Beyond T2 with three-electron density matrices: chlorine peroxide (ClOOCl), (6e, 6o)

The model geometry is C2, with these bond lengths in Å: Cl1–O1, Cl2–O2 1.78; O1–O2 1.31. Angle: Cl1–O1–O2 112°. Dihedral: Cl1–O1–O2–Cl2 −83°. H is the Coulomb Hamiltonian of 6 electrons in the 6 natural orbitals of a ¹A CASSCF/cc-pVDZ solution, with 22 inner orbitals (11 a, 11 b) kept full. This finite model is defined by its integrals in double precision, and its lower bounds say nothing about the continuum.

Orbitals (C2 labels; main atomic weights):
1 (a): σ(O1–O2); O 2p 97%
2 (a): σ(Cl–O); O 2p 57%, Cl 3p 41%
3 (b): σ(Cl–O); O 2p 54%, Cl 3p 45%
4 (b): σ*(Cl–O); Cl 3p 49%, O 2p 40%
5 (a): σ*(Cl–O); Cl 3p 51%, O 2p 38%
6 (b): σ*(O1–O2); O 2p 81%, O 2s 11%

The determinant Φ with occupations |222000⟩ lies at −1068.4698 hartree. E is H's lowest singlet eigenvalue, in millihartree (mEh) from there, and −E will be called the correlation energy. How much of the gap that the two-electron conditions leave do the four three-electron conditions close, and which of them matter?

Energy bounds are rounded outwards (lower ones down, upper ones up). The gaps and percentages that follow come from the printed numbers, except the last sentence's shares, which are rounded to add up to 100%.

⟨H⟩ is linear in the one- and two-electron density matrices (the moments), so its minimum under conditions that every state obeys is a lower bound, here certified in interval arithmetic. The minimizing moments are called the optimum. With annihilators a, occupations n = a†a and their total N, ⟨B†B⟩ ≥ 0 for any linear combination B of monomials aa (D), a†a† (Q) or a†a (G). For aaa (T1) or a†aa (T2), the three-electron terms cancel in ⟨B†B + BB†⟩ ≥ 0. The moments are spin-invariant, and obey the sum rules ⟨X(N − 6)⟩ = ⟨XS_z⟩ = 0 for X = 1 or a†a.

Full CI (92 ¹A functions) gives a state Ψ with the leading weights |222000⟩ 0.901, |211110⟩ 0.035, |022002⟩ 0.013, |220200⟩ 0.011, |202020⟩ 0.0099, |220020⟩ 0.0072. Ψ proves E ≤ −131.3657 and is numerically exact, so a lower bound's gap to that is its own slack. With two-electron moments alone:
conditions | E ≥ | gap | gap over −E | seconds
DQG | −137.78 | 6.4143 | 4.9% | 0.09
DQG+T1 | −133.55 | 2.1843 | 1.7% | 0.2
DQG+T1+T2 | −131.891 | 0.5253 | 0.40% | 0.6

T1 and T2 each ask only that a sum of two squares be positive. With three-electron moments as further unknowns, each square can be held positive alone: ⟨B†B⟩ ≥ 0 for B of type aaa (D3) and a†a†a† (Q3), which add up to T1, and a†aa (E3) and a†a†a (F3), which add up to T2. The sum rules, now also with X = a†a†aa, tie the 20 electron triples to the 15 pairs. The unknowns grow from 201 to 1,571, and the new conditions are matrices of these sizes, by spatial symmetry.
operators | a | b
D3, Q3, spin 1/2 | 35 | 35
D3, Q3, spin 3/2 | 10 | 10
E3, F3, spin 1/2 | 108 | 108
E3, F3, spin 3/2 | 45 | 45

Each line below adds some of them to DQG+T1+T2. An eigenvalue is the least value of a condition's mean square over B with coefficients of norm 1, and the last column has those below −10⁻⁵ of the conditions left out, at the optimum found. That optimum is uncertified. Its three-electron moments do not enter ⟨H⟩ and need not be unique, so one violated inequality can sometimes be mended at no cost, even where the whole condition cannot.
added | E ≥ | gap over −E | share of the DQG+T1+T2 gap closed | seconds | eigenvalues
D3 and Q3 | −131.891 | 0.40% | 0% | 4.2 | E3 −0.0027, F3 −0.0024
E3 | −131.3974 | 0.024% | 94% | 5.7 | D3 −0.00001, Q3 −0.00070, F3 −0.00087
F3 | −131.4000 | 0.026% | 93% | 6.0 | D3 −0.00062, E3 −0.00078
E3 and F3 | −131.3789 | 0.010% | 97% | 7.4 | –
all four | −131.3788 | 0.010% | 98% | 8.0 | –

With D3 and Q3, the optimum violates E3, for example on orbitals 1 [σ(O1–O2)], 4 [σ*(Cl–O)] and 6 [σ*(O1–O2)]. Take B₁ = a†₆↓a₄↑a₁↑ and B₂ = a†₁↓a₆↑a₄↑.
rounded mean of | Ψ | optimum
B₁†B₁ = n₁↑n₄↑(1−n₆↓) = n₁↑n₄↑ − n₁↑n₄↑n₆↓ | 0.03661 | 0.03655
B₂†B₂ = (1−n₁↓)n₄↑n₆↑ | 0.00089 | 0.00053
B₁†B₂ = n₄↑a†₁↑a†₁↓a₆↓a₆↑ | −0.00544 | −0.00467
In the last column the cross term's size exceeds the Cauchy–Schwarz limit √(0.03655×0.00053) = 0.00440. For B = B₁ + 7B₂, ⟨B†B⟩ = 0.03655 + 49×0.00053 − 14×0.00467 = −0.00286, against 0.00406 in Ψ. T2 lets this pass, because the optimum's ⟨BB†⟩ is about 44, which makes up for it. Imposing this 2×2 block alone gains next to nothing.

With E3, the optimum violates F3, for example on orbitals 1 [σ(O1–O2)], 2, 3 [σ(Cl–O)], 4, 5 [σ*(Cl–O)] and 6 [σ*(O1–O2)]. Take B₁ = a†₂↑a†₆↑a₁↓, B₂ = a†₃↑a†₅↑a₁↓, B₃ = a†₂↑a†₄↑a₁↓ and B₄ = a†₁↑a†₃↑a₅↓.
rounded mean of | Ψ | optimum
B₁†B₁ = n₁↓(1−n₂↑)(1−n₆↑) = n₁↓ − n₁↓n₂↑ − n₁↓n₆↑ + n₁↓n₂↑n₆↑ | 0.035899 | 0.035928
B₂†B₂ = n₁↓(1−n₃↑)(1−n₅↑) | 0.021481 | 0.021588
B₃†B₃ = n₁↓(1−n₂↑)(1−n₄↑) | 0.020585 | 0.020665
B₄†B₄ = (1−n₁↑)(1−n₃↑)n₅↓ | 0.000511 | 0.000592
B₁†B₂ = n₁↓a†₃↑a†₅↑a₆↑a₂↑ | 0.002723 | 0.002744
B₁†B₃ = −n₁↓(1−n₂↑)a†₄↑a₆↑ | −0.002199 | −0.002186
B₁†B₄ = a†₁↓a₆↑a₂↑a†₁↑a†₃↑a₅↓ = a†₁↑a†₁↓a†₃↑a₆↑a₅↓a₂↑ | 0.000384 | 0.000387
B₂†B₃ = n₁↓a†₂↑a†₄↑a₅↑a₃↑ | 0.020646 | 0.020733
B₂†B₄ = (1−n₃↑)a†₁↑a†₁↓a₅↓a₅↑ | −0.000248 | −0.000340
B₃†B₄ = a†₁↓a₄↑a₂↑a†₁↑a†₃↑a₅↓ = −a†₁↑a†₁↓a†₃↑a₅↓a₄↑a₂↑ | −0.000119 | −0.000113
For B = B₁ − 7B₂ + 7B₃ − 3B₄, the last column gives ⟨B†B⟩ = 0.035928 + 49×0.021588 + 49×0.020665 + 9×0.000592 − 14×0.002744 − 14×0.002186 − 6×0.000387 − 98×0.020733 − 42×0.000340 + 42×0.000113 = −0.001057, against 0.001794 in Ψ. T2 lets this pass, because the optimum's ⟨BB†⟩ is about 8.1, which makes up for it. Imposing this 4×4 block alone gains next to nothing.

With F3, the optimum violates E3, for example on orbitals 2, 3 [σ(Cl–O)], 4, 5 [σ*(Cl–O)] and 6 [σ*(O1–O2)]. Take B₁ = a†₆↓a₃↓a₂↑, B₂ = a†₆↓a₃↑a₂↓, B₃ = a†₆↓a₅↓a₄↑ and B₄ = a†₆↓a₅↑a₄↓.
rounded mean of | Ψ | optimum
B₁†B₁ = n₂↑n₃↓(1−n₆↓) = n₂↑n₃↓ − n₂↑n₃↓n₆↓ | 0.922343 | 0.922157
B₂†B₂ = n₂↓n₃↑(1−n₆↓) | 0.922248 | 0.922058
B₃†B₃ = n₄↑n₅↓(1−n₆↓) | 0.018733 | 0.018586
B₄†B₄ = n₄↓n₅↑(1−n₆↓) | 0.018753 | 0.018577
B₁†B₂ = (1−n₆↓)a†₂↑a†₃↓a₃↑a₂↓ | −0.017059 | −0.017078
B₁†B₃ = (1−n₆↓)a†₂↑a†₃↓a₅↓a₄↑ | 0.083024 | 0.082916
B₁†B₄ = (1−n₆↓)a†₂↑a†₃↓a₅↑a₄↓ | −0.099584 | −0.099433
B₂†B₃ = (1−n₆↓)a†₂↓a†₃↑a₅↓a₄↑ | −0.099640 | −0.099496
B₂†B₄ = (1−n₆↓)a†₂↓a†₃↑a₅↑a₄↓ | 0.082955 | 0.082823
B₃†B₄ = (1−n₆↓)a†₄↑a†₅↓a₅↑a₄↓ | −0.016843 | −0.016785
For B = 4B₁ − 4B₂ − 21B₃ + 21B₄, the last column gives ⟨B†B⟩ = 16×0.922157 + 16×0.922058 + 441×0.018586 + 441×0.018577 + 32×0.017078 − 168×0.082916 − 168×0.099433 − 168×0.099496 − 168×0.082823 + 882×0.016785 = −0.017035, against 0.092092 in Ψ. T2 lets this pass, because the optimum's ⟨BB†⟩ is about 14, which makes up for it. Imposing this 4×4 block alone gains next to nothing.

The optima can be compared with Ψ. In this selection, n with no arrow counts both spins, and S is an orbital's spin.
rounded mean of | Ψ | all four | DQG+T1+T2 | DQG
n₁ | 1.957 | 1.957 | 1.956 | 1.951
n₂ | 1.920 | 1.920 | 1.920 | 1.917
n₃ | 1.918 | 1.918 | 1.918 | 1.913
n₄ | 0.084 | 0.084 | 0.084 | 0.088
n₅ | 0.079 | 0.079 | 0.080 | 0.083
n₆ | 0.042 | 0.042 | 0.043 | 0.048
a†₆↑a†₆↓a₁↓a₁↑ | −0.118 | −0.118 | −0.119 | −0.124
a†₄↑a†₄↓a₃↓a₃↑ | −0.104 | −0.104 | −0.104 | −0.111
a†₅↑a†₅↓a₂↓a₂↑ | −0.100 | −0.100 | −0.101 | −0.105
S₂·S₃ | −0.026 | −0.026 | −0.027 | −0.029
S₄·S₅ | −0.026 | −0.026 | −0.026 | −0.027

So −131.3788 ≤ E ≤ −131.3657. The three-electron conditions divide the gap by about 0.5253/0.0131 = 40, for 13 times the run time. What is left is the sum of the certificate's squares in Ψ. In the one found, before rounding, F3 holds 49%, E3 holds 49% and the others 2%.